Four-photon Rabi model with a Kerr term: can a converged truncation be trusted?

A doublet (σz = ±1, σ₊ = σ₋† = |↑⟩⟨↓|) couples to an untruncated oscillator a. In units of a's quantum,
H = a†a + σz + 0.0125a†²a² + 0.005(a⁴ + a†⁴)(σ₊ + σ₋).
Among the states that H connects to |2,↓⟩ (two quanta), the lowest level seems to settle when a few are kept. Is that plateau the sector's ground energy?

Bounds are rounded outwards (lower ones down, upper ones up). Gaps and percentages come from the printed numbers, and the percentage for the plateau is rounded up.

a⁴σ₊ annihilates |2,↓⟩, and a†⁴σ₊ and a†⁴σ₋ alternately generate |2,↓⟩, |6,↑⟩, |10,↓⟩, |14,↑⟩, |18,↓⟩, …. In this chain d(n) = ⟨n|H|n⟩ and β(n) = ⟨n−1|H|n⟩², counting sites from 0.
|8j+2,↓⟩: d(2j) = (8j+2) − 1 + 0.0125(8j+2)(8j+1) = 0.8j² + 8.3j + 1.025, β(2j) = 0.000025(8j+2)(8j+1)(8j)(8j−1).
|8j+6,↑⟩: d(2j+1) = (8j+6) + 1 + 0.0125(8j+6)(8j+5) = 0.8j² + 9.1j + 7.375, β(2j+1) = 0.000025(8j+6)(8j+5)(8j+4)(8j+3).
Thus d = 1.025, 7.375, 10.125, 17.275, 20.825, 28.775, 33.125, 41.875, … and β = 0, 0.009, 0.126, 0.6006, 1.836, 4.389, 8.97, 16.443, ….

Cut after sites 1, 2, 3, 4, 6 and 8, the chain gives the upper bounds 1.02358300, 1.02357990, 1.02357989, 1.02357989, 1.02357989 and 1.02357989.

Further along, a flat wave of alternating sign has about this energy:
n | (d(n) + d(n+1))/2 | β(n+1) | β(n+2) | mean d minus both √β
2 | 13.7 | 0.6006 | 1.836 | 11.6
4 | 24.8 | 4.389 | 8.97 | 19.7
10 | 67.7 | 97.911 | 138.18 | 46.1
20 | 171.2 | 1274.133 | 1533.114 | 96.4
40 | 498.2 | 18304.737 | 20151.222 | 221
100 | 2439.2 | 669279.429 | 696148.266 | 787
200 | 8874.2 | 10472310.849 | 10682144.406 | 2370
400 | 33744.2 | 165690829.689 | 167349280.686 | 7936

For any weight q > 0, a link can lower the energy by at most qψ(n)² + (β/q)ψ(n−1)², by a completed square. So H ≥ diag R, with R(n) = d(n) − q(n) − β(n+1)/q(n+1) and q(0) = 0. The weights q(2j) = 0.01(8j+2)(8j+1) and q(2j+1) = 0.01(8j+6)(8j+5) give, for n ≥ 1,
R(2j) = 0.8j² + 8.3j + 1.025 − 0.01(8j+2)(8j+1) − 0.0025(8j+4)(8j+3) = 7.92j + 0.975,
R(2j+1) = 0.8j² + 9.1j + 7.375 − 0.01(8j+6)(8j+5) − 0.0025(8j+8)(8j+7) = 7.92j + 6.935.
So the lowest energy is E ≥ R(0) = 0.995.

Now keep up to 4 sites exact. Beyond site 3, R(n) ≥ R(4) = 16.815 ≥ x = 1.02356, so there the pivots of H − x, eliminated inwards by p(n) = d(n) − x − β(n+1)/p(n+1), are at least q(n). From q(4) = 3.06, rounding down:
p(3): 16.25144 − 1.836/3.06 → 15.65144
p(2): 9.10144 − 0.6006/15.65144 → 9.06306
p(1): 6.35144 − 0.126/9.06306 → 6.33753
p(0): 0.00144 − 0.009/6.33753 → 0.00001
All are positive, so E ≥ 1.02356. Each row below is a separate certificate, whose pivots keep more digits than the worked ones. With S = d(0) − E ≈ 0.00142:
last site kept | lower (pivots) | upper (chain cut there) | gap/S | time
1 | 1.023551 | 1.023583 | 0.023 | 7 ms
2 | 1.02357978 | 1.02357990 | 8.5e-5 | 6 ms
3 | 1.0235798855 | 1.0235798861 | 4.2e-7 | 6 ms

So the plateau is the lowest level, to within 0.0004% of S. The last trial state peaks on site 0, |2,↓⟩, with ⟨a†a⟩ ≈ 2.00 and ⟨σz⟩ ≈ −1.000 (uncertified). The first bound is short by 2013% of S.